Three neutrons in the 0i13/2 shell with pairing and a quadrupole force: bounds on the lowest I = 13/2 level

Three neutrons occupy one j = 13/2 orbit, a finite basis of 14 states, as in the simplest model of ¹⁸⁵Pb on a ¹⁸²Pb core. In MeV,
H = −1.5 n₀ − 0.82 n₂ − 0.44 n₄ + 0.02 n₆ + 0.41 n₈ + 0.48 n₁₀ − 0.05 n₁₂,
where n_J counts the pairs of angular momentum J = 0, 2, …, 12. The pair energies are those of a quadrupole–quadrupole attraction, rounded, with a further 0.5 MeV of attraction for J = 0. Bound E, the lowest of the two levels with total spin I = 13/2.

Bounds are rounded outwards (lower ones down, upper ones up), and the certificate's collected terms down. Gaps and percentages come from the printed numbers.

⟨H⟩ depends only on the mean n_J ≥ 0, so minimizing it under any conditions that every state obeys bounds E from below. There are 3·2/2 = 3 pairs, so E ≥ 3·(−1.5) = −4.5. Written as a sum over pairs, I² fixes X = 6 n₂ + 20 n₄ + 42 n₆ + 72 n₈ + 110 n₁₀ + 156 n₁₂ at I(I + 1) + 3·1·j(j + 1) = 195/4 + 585/4 = 195. These sum rules give −2.69, at n₀ = 7/4 and n₁₂ = 5/4.

The square of the rank-k multipole operator (k = 2, …, 13) can't be negative. Recoupled into pairs, it is G_k = 3 + 2 Σ R_k(J) n_J ≥ 0, with R_k(J) = −14{13/2 13/2 J; 13/2 13/2 k} (a 6j symbol). With v particles unpaired (the seniority), the quasi-spin Casimir gives n₀ = (3 − v)(13 − v)/28. The levels divide into 1 with v = 1 and 1 with v = 3, so n₀ ≤ 6/7.

Of these 13 inequalities the minimum violates seven. Each step imposes the violated one that raises the bound most. Only the closest runners-up are named, and bounds come from the unrounded minima.
1. G₃ = 3 − (48620 n₀ + 31603 n₂ + 2105 n₄ − 19994 n₆ − 16654 n₈ + 10725 n₁₀ + 17303 n₁₂)/24310 is −1.39 there. Imposing G₃ ≥ 0 gives E ≥ −2.06, at n₀ ≈ 1.34, n₆ ≈ 0.561 and n₁₂ ≈ 1.10. In its place, n₀ ≤ 6/7 would give −2.11, G₅ (which was −1.5) would give −2.21 and G₁₃ (which was −0.50) would give −2.35.
2. Imposing n₀ ≤ 6/7 gives E ≥ −1.90, at n₀ = 6/7, n₂ ≈ 0.314, n₄ ≈ 0.678 and n₁₂ ≈ 1.15. In its place, G₅ (which was −0.54) would give −2.03, G₇ (which was −0.26) would give −2.04 and G₁₁ (which was −0.14) would give −2.05.
Now all 13 hold. For a certificate, subtract the conditions with rounded multipliers, collect terms, and give all 3 pairs the lowest coefficient:
H ≥ H − 0.266 G₃ − 0.469 (6/7 − n₀) − 0.00409 (X − 195)
≥ −0.403 − 0.499 n₀ − 0.499 n₂ − 0.499 n₄ − 0.371 n₆ − 0.067 n₈ + 0.147 n₁₀ − 0.499 n₁₂
≥ −0.403 − 3·0.499 ≥ −1.90.
Leaving out one group at a time, the linear program falls to −2.11 without the odd-rank G_k and to −2.03 without seniority, and can spare the even-rank G_k.

Trial states in this sector bound E from above. The one of seniority 1, with n_J ≈ 0.86, 0.12, 0.21, 0.31, 0.40, 0.50, 0.60, gives E ≤ −1.09. One of greatest G₂, with n_J ≈ 0.57, 0.0009, 0.99, 0.40, 0.03, 0.01, 0.99, gives E ≤ −1.32. The best I = 13/2 vector in 14 determinants (4 ms), with n_J ≈ 0.69, 0.005, 0.79, 0.40, 0.10, 0.07, 0.95, gives E ≤ −1.35. The best vector's excess of 0.55 MeV over −1.90 comes from the certificate's terms (multiplier times value in the unrounded state), led by 0.266·1.24 for G₃ (60%), 0.469·0.167 for (6/7 − n₀) (14%), 0.128·0.401 for n₆ (9%), 0.646·0.0685 for n₁₀ (8%) and 0.432·0.0983 for n₈ (8%). The other 1% is rounding.

For O of the form a†a†a† (T1) or a†a†a (T2), the three-body terms of O†O + OO† ≥ 0 cancel, which leaves 34 matrix conditions on the n_J, of size ≤ 7. Step 2 violates five, above all T2 at rank 7/2. That one implies −69 n₀ − 9 n₂ + 49 n₄ + 179 n₆ + 107 n₈ + 44 n₁₀ + 6 n₁₂ ≥ 0, where step 2 has −22, and this cut alone gives −1.87. With all 34, a minimum (uncertified) has n_J ≈ 0.86, 0.26, 0.60, 0.16, 0.00, 0.00, 1.12.
conditions | E ≥ | gap | time
sum rules | −2.69 | 86% | <1 ms
linear program | −1.90 | 35% | <1 ms
+ T1 | −1.90 | 35% | 10 ms
+ T2 | −1.82 | 30% | 40 ms
Gaps to the upper bound are shares of the 1.56 MeV of binding below 0.21, the mean energy of all states. So −1.82 ≤ E ≤ −1.35 MeV, with the lower bound from the T2 row, whose own certificate isn't printed.

Nearby spins have these numbers of levels, two lower bounds and upper bound.
I | levels | linear program | + T1, T2 | E ≤
5/2 | 1 | −1.67 | −1.47 | 0.29
7/2 | 1 | −1.64 | −1.51 | −0.14
9/2 | 2 | −1.60 | −1.47 | −0.10
11/2 | 2 | −1.55 | −1.44 | −1.32
13/2 | 2 | −1.90 | −1.82 | −1.35
15/2 | 2 | −1.44 | −1.33 | −0.72
17/2 | 2 | −1.37 | −1.26 | −0.46
19/2 | 1 | −1.29 | −1.17 | −0.06
The ground state lies at or below −1.35. Run on all 15 possible spins, listed or not, the linear program leaves I ≤ 17/2 for it, the least bound among the rest being −1.29 at I = 19/2. Adding T1 and T2 leaves I ≤ 13/2, the least bound among the rest being −1.33 at I = 15/2.